The hyperfine ground state of a colour centre with 19 nuclei

A spin 1, S₁, has H = Σ A S₁·I (model values, MHz) with 1 × ¹⁴N (I = 1, A = 40), 3 × ¹³C (I = 1/2, A = 8), 3 × ¹³C (I = 1/2, A = 6), 3 × ¹³C (I = 1/2, A = 5), 3 × ¹³C (I = 1/2, A = 3) and 6 × ¹³C (I = 1/2, A = −1). Bound the lowest energy E₀.

Bounds are rounded outwards (lower ones down, upper ones up), term by term in the sums for δ. Errors come from the printed bounds.

E₀ is at least the sum of the minima of H's parts, and for spins a ≤ b a dot product lies between −a(b+1) and ab. Nucleus by nucleus, E₀ ≥ −40×1×(1 + 1) − 3×8×(1/2)×(1 + 1) − 3×6×(1/2)×(1 + 1) − 3×5×(1/2)×(1 + 1) − 3×3×(1/2)×(1 + 1) − 6×1×1×(1/2) = −149.

Call the groups' total spins S₂ to S₇. A star of bonds has no sign problem, so by Perron–Frobenius the ground state has each at its largest size, K = 1 for S₂, 3×1/2 = 3/2 for S₃, 3×1/2 = 3/2 for S₄, 3×1/2 = 3/2 for S₅, 3×1/2 = 3/2 for S₆ and 6×1/2 = 3 for S₇. Lieb–Mattis gives its total spin, S = |1 + 3/2 + 3/2 + 3/2 + 3/2 − 3 − 1| = 3. The collinear state gives E₀ ≤ −1×(40×1 + 8×3/2 + 6×3/2 + 5×3/2 + 3×3/2 + 1×3) = −76, and group by group E₀ ≥ −40×1×(1 + 1) − 8×1×(3/2 + 1) − 6×1×(3/2 + 1) − 5×1×(3/2 + 1) − 3×1×(3/2 + 1) − 1×1×3 = −138.

Slice the couplings into nested layers, each with one coupling to a sum of spins S(…):
  32 S₁·S₂ ≥ −32×1×(1 + 1) = −64
  2 S₁·S(2,3) ≥ −2×1×(5/2 + 1) = −7
  S₁·S(2,3,4) ≥ −1×1×(4 + 1) = −5
  2 S₁·S(2,3,4,5) ≥ −2×1×(11/2 + 1) = −13
  3 S₁·S(2…6) ≥ −3×1×(7 + 1) = −24
  −S₁·S₇ ≥ −1×1×3 = −3
So E₀ ≥ −116.

The negative couplings give at least −3, and the positive ones can be treated better. Split S₁ into 2 spins 1/2, and minimize each alone. For spin 1/2 and A > 0 the ground state has every group up and the central spin down, mixed with single flip-flops. Its energy is −ΣAK/2 − δ, where the secular equation reads δ = Σ A²K/(2ΣAK + 2δ − A). Here 2ΣAK = 146 and A²K = 40²×1 = 1600, 8²×3/2 = 96, 6²×3/2 = 54, 5²×3/2 = 37.5, 3²×3/2 = 13.5. The right side falls with δ, so upper and lower bounds alternate, starting from half the largest A:
  δ ≤ 20 gives δ ≥ 1600/146 + 96/178 + 54/180 + 37.5/181 + 13.5/183 ≥ 10.95 + 0.53 + 0.3 + 0.2 + 0.07 = 12.05
  δ ≥ 12.05 gives δ ≤ 1600/130.1 + 96/162.1 + 54/164.1 + 37.5/165.1 + 13.5/167.1 ≤ 12.3 + 0.6 + 0.33 + 0.23 + 0.09 = 13.55
  δ ≤ 13.55 gives δ ≥ 1600/133.1 + 96/165.1 + 54/167.1 + 37.5/168.1 + 13.5/170.1 ≥ 12.021 + 0.581 + 0.323 + 0.223 + 0.079 = 13.227
  δ ≥ 13.227 gives δ ≤ 1600/132.454 + 96/164.454 + 54/166.454 + 37.5/167.454 + 13.5/169.454 ≤ 12.08 + 0.584 + 0.325 + 0.224 + 0.08 = 13.293
So E₀ ≥ −3 − 2×(146/4 + 13.293) = −102.586.

From above, couple spins of sizes a and b to c (a ⊗ b → c), step by step. In a coupled state Sᵢ acts as gᵢS(X) (projection theorem), with g = 1 at first. Joining X to Y adds the energy G times the product S(X)·S(Y), where G = Σ A gᵢgⱼ over the bonds between them:
  Align S(3,4,5) to 9/2: g = 1/3.
  S(3,4,5) with S₇, 9/2 ⊗ 3 → 3/2: product (3.75 − 24.75 − 12)/2 = −16.5, G = 0, energy 0; g scales by (24.75 − 16.5)/3.75 = 11/5 and −6/5.
  S₂ with S(3,4,5,7), 1 ⊗ 3/2 → 5/2: product (8.75 − 2 − 3.75)/2 = 1.5, G = 0, energy 0; g scales by (2 + 1.5)/8.75 = 2/5 and 3/5.
  S₁ with S(2,3,4,5,7), 1 ⊗ 5/2 → 3/2: product (3.75 − 2 − 8.75)/2 = −3.5, G = 40×(2/5) + 8×(11/25) + 6×(11/25) + 5×(11/25) − 1×(−18/25) = 25.08, energy −87.78; g scales by (2 − 3.5)/3.75 = −2/5 and 7/5.
  S(1…5,7) with S₆, 3/2 ⊗ 3/2 → 3: product (12 − 3.75 − 3.75)/2 = 2.25, G = 3×(−2/5) = −1.2, energy −2.7.
So E₀ ≤ −87.78 − 2.7 = −90.48, with S = 3.

Diagonalizing 1322 states certifies −99.366 ≤ E₀ ≤ −99.365 MHz. Measured from the upper end, and relative to the 23.365 that it gains below the collinear state, the errors are 212% for nuclei, 165% for groups, 71% for layers, 14% for δ and 38% for the coupled state. At total Sᶻ = 3, ⟨Sᶻ⟩ ≈ −0.594 for S₁, 0.628 for S₂, 1.281 for S₃, 1.296 for S₄, 1.305 for S₅, 1.332 for S₆ and −2.248 for S₇.